Stability against breakup of d K⁺ K⁻ μ⁻

Four point charges move in continuous three-dimensional space, with H = Σ pᵢ²/2mᵢ + Σᵢ<ⱼ qᵢqⱼ/rᵢⱼ and ħ = 1. Particles 1 to 4 are d, K⁺, K⁻, μ⁻, with charges +1, +1, −1, −1 and masses 17.75, 4.672, 4.672, 1 in muon masses, so that energies are in muonic hartree. Only Coulomb forces act, and nothing decays. E is the bottom of the spectrum, at zero total momentum. Labels such as 13 name groups of particles. Is there a bound state, and by how much?

All bounds are rounded outwards (lower ones down, upper ones up). Percentages come from the printed numbers and, except the first trial function's, are rounded down.

By the HVZ theorem the continuum starts at the lowest breakup into two fragments. A trial energy proves binding only against lower bounds on those. A fragment with no attraction counts as 0, and a pair with attraction −g/r and ν = 1/mᵢ + 1/mⱼ has −g²/(2ν). Triples are bounded below by a verified local energy (Barta) or by their pairs. Upper bounds come from Gaussians or from their own breakups. Rounded outwards:
13 (d K⁻): g = 1, ν = 1/17.75 + 1/4.672, energy [−1.849256, −1.849255]
14 (d μ⁻): g = 1, ν = 1/17.75 + 1, energy [−0.473334, −0.473333]
23 (K⁺ K⁻): g = 1, ν = 1/4.672 + 1/4.672, energy −1.168
24 (K⁺ μ⁻): g = 1, ν = 1/4.672 + 1, energy [−0.411848, −0.411847]
123 (d K⁺ K⁻): [−1.852340, −1.849255], not shown to be below its pair 13
124 (d K⁺ μ⁻): [−0.493070, −0.490802], at least 3.6% below its pair 14
134 (d K⁻ μ⁻): [−1.852120, −1.849255], not shown to be below its pair 13
234 (K⁺ K⁻ μ⁻): [−1.169590, −1.168000], not shown to be below its pair 23

The breakups are:
fragments | their charges | energy
13 + 24 | 0, 0 | [−2.261104, −2.261102]
134 + 2 | −1, +1 | [−1.852120, −1.849255]
123 + 4 | +1, −1 | [−1.852340, −1.849255]
14 + 23 | 0, 0 | [−1.641334, −1.641333]
234 + 1 | −1, +1 | [−1.169590, −1.168000]
124 + 3 | +1, −1 | [−0.493070, −0.490802]
12 + 34 | +2, −2 | 0
The lowest is 13 + 24.

A first trial function is exp(−Σ aᵢⱼrᵢⱼ²), with a₁₃ = 3.9, a₁₄ = 0.0019, a₂₃ = 0.010, a₂₄ = 0.19 and the rest zero. Its kinetic energy is (3/2)Σaν ≈ (3/2)(3.9 × 0.2704 + 0.0019 × 1.056 + 0.010 × 0.4281 + 0.19 × 1.214) ≈ 1.937. Each ⟨1/r⟩ is √(8/(πΩ)), where Ω is the pair's resistance in a network of conductances aᵢⱼ: Ω₁₂ = 84.35, Ω₁₃ = 0.2563, Ω₁₄ = 87.90, Ω₂₃ = 84.17, Ω₂₄ = 5.219, Ω₃₄ = 87.73. The potential energy is 0.1738 − 3.152 − 0.1702 − 0.1739 − 0.6985 + 0.1704 ≈ −3.850. The total, about −1.913, is 15% short of −2.261104.

Sums of such Gaussians, with every aᵢⱼ locally optimized as a random search adds terms, under a growing cap on their widths, give in ball arithmetic the upper bounds U. Margins are relative, and rounded down.
Gaussians | U | margin below −2.261104 | seconds
1 | −1.9164 | −15.3% | 0.08
3 | −2.1892 | −3.19% | 0.3
8 | −2.2539 | −0.319% | 0.7
20 | −2.260414 | −0.0306% | 1.6
60 | −2.260979 | −0.00553% | 3.6
200 | −2.261037 | −0.00297% | 15

The best U stays 6.5×10⁻⁵ above the fragments' upper bound, with ⟨r₃₄⟩ = 62 in the last trial state. So no binding is found, though these bounds don't exclude it. A separate splitting of H into triples gives E ≥ −2.3942, so the binding energy is at most 0.134.